7 repelling beads joined by 9 springs

Classical beads a to g move in three dimensions. Each of the springs ab, ad, ag, bc, cd, cf, cg, de, ef has the energy r²/2, and each of the 21 pairs of beads adds 1/r, r being their distance. Springs can cross. Enclose the lowest energy E₀.

Bounds are rounded outwards (lower ones down, upper ones up), the best c down, and energies in other dimensions up. Gaps come from the printed bounds.

For any w > 0, 1/r ≥ m(w) − wr²/2 with m = (3/2)w^(1/3), and equality at w = 1/r³. Giving each pair a weight w leaves Σ m(w) plus a quadratic form in the positions, with the matrix Ω = L − L(w), where L is the springs' graph Laplacian and L(w) that of the weights. So Ω ⪰ 0 proves E₀ ≥ Σ m(w).

Equal weights. The degrees are 3, 2, 4, 3, 2, 2, 2, and det(λ − L) = λ(λ − 2)(λ⁵ − 16λ⁴ + 96λ³ − 268λ² + 342λ − 154). Its lowest nonzero root, 0.9728, must cover the eigenvalue 7w of L(w), so w = 0.1389 (rounded down) and E₀ ≥ 16.31.

Paths. There are 9, 9, 3 pairs at graph distances D = 1, 2, 3. Try w = c/D³. By Cauchy–Schwarz a pair's r² is at most D times the sum of r² along a shortest path, so it loads each spring there by c/D², shared equally among such paths. The loads, divided by c, are
cf: 1 + 3/4 + (17/12)/9 = 1.9074
ad: 1 + (7/3)/4 + (7/6)/9 = 1.713
bc cd cg: 1 + (7/3)/4 + (11/12)/9 = 1.6852
de: 1 + 2/4 + (19/12)/9 = 1.6759
ab ag: 1 + (4/3)/4 + (7/12)/9 = 1.3981
ef: 1 + 1/4 + (11/12)/9 = 1.3519
Loads up to 1 keep Ω ⪰ 0, so c ≈ 0.5243. The unrounded c gives m ≈ 1.2095, 0.6048, 0.4032 and E₀ ≥ 17.53. Testing Ω directly allows c = 0.6461, for 18.80.

Free weights. E is convex in the Gram matrix of the beads, so its minimum in 6 dimensions is easy to find, and its unrounded distances give the best w, here rounded down.
pairs | D | r | w | m
ab ag | 1 | 1.137 | 0.68 | 1.31905
ad | 1 | 1.286 | 0.47 | 1.16625
bc cg | 1 | 1.261 | 0.498 | 1.18896
cd | 1 | 1.187 | 0.598 | 1.26374
cf | 1 | 1.325 | 0.43 | 1.13218
de | 1 | 1.244 | 0.519 | 1.20544
ef | 1 | 1.123 | 0.705 | 1.33502
ac | 2 | 1.380 | 0.38 | 1.08647
ae | 2 | 2.506 | 0.0635 | 0.59843
bd dg | 2 | 1.803 | 0.17 | 0.83095
bf fg | 2 | 2.444 | 0.0684 | 0.61345
bg | 2 | 1.553 | 0.267 | 0.96589
ce | 2 | 1.816 | 0.167 | 0.82603
df | 2 | 1.633 | 0.229 | 0.91770
af | 3 | 2.545 | 0.0606 | 0.58918
be eg | 3 | 2.759 | 0.0476 | 0.54362
Ω has the diagonal 0.666, 0.269, 1.429, 0.844, 0.45, 0.439, 0.269, and exact elimination finds only the positive pivots 0.666, 0.115, 0.327, 0.02, 0.005, 0.001. So E₀ ≥ 20.0783. Weights of 14 digits (<0.01 s) give 20.086219, and with the best of 150 descents in 3D,
20.086219 ≤ E₀ ≤ 20.086220.

Relative to the upper bound, the gap is 19% with equal weights, 13% with paths, 6.4% with the best c and under 0.0001% with free weights. The relaxed optimum spans 3 dimensions (numerically), with Σx² = 7.07, 1.74, 1.21 along its principal axes. The best energies found in 1D (23.8571) and in 2D (20.5997) obey the same bound.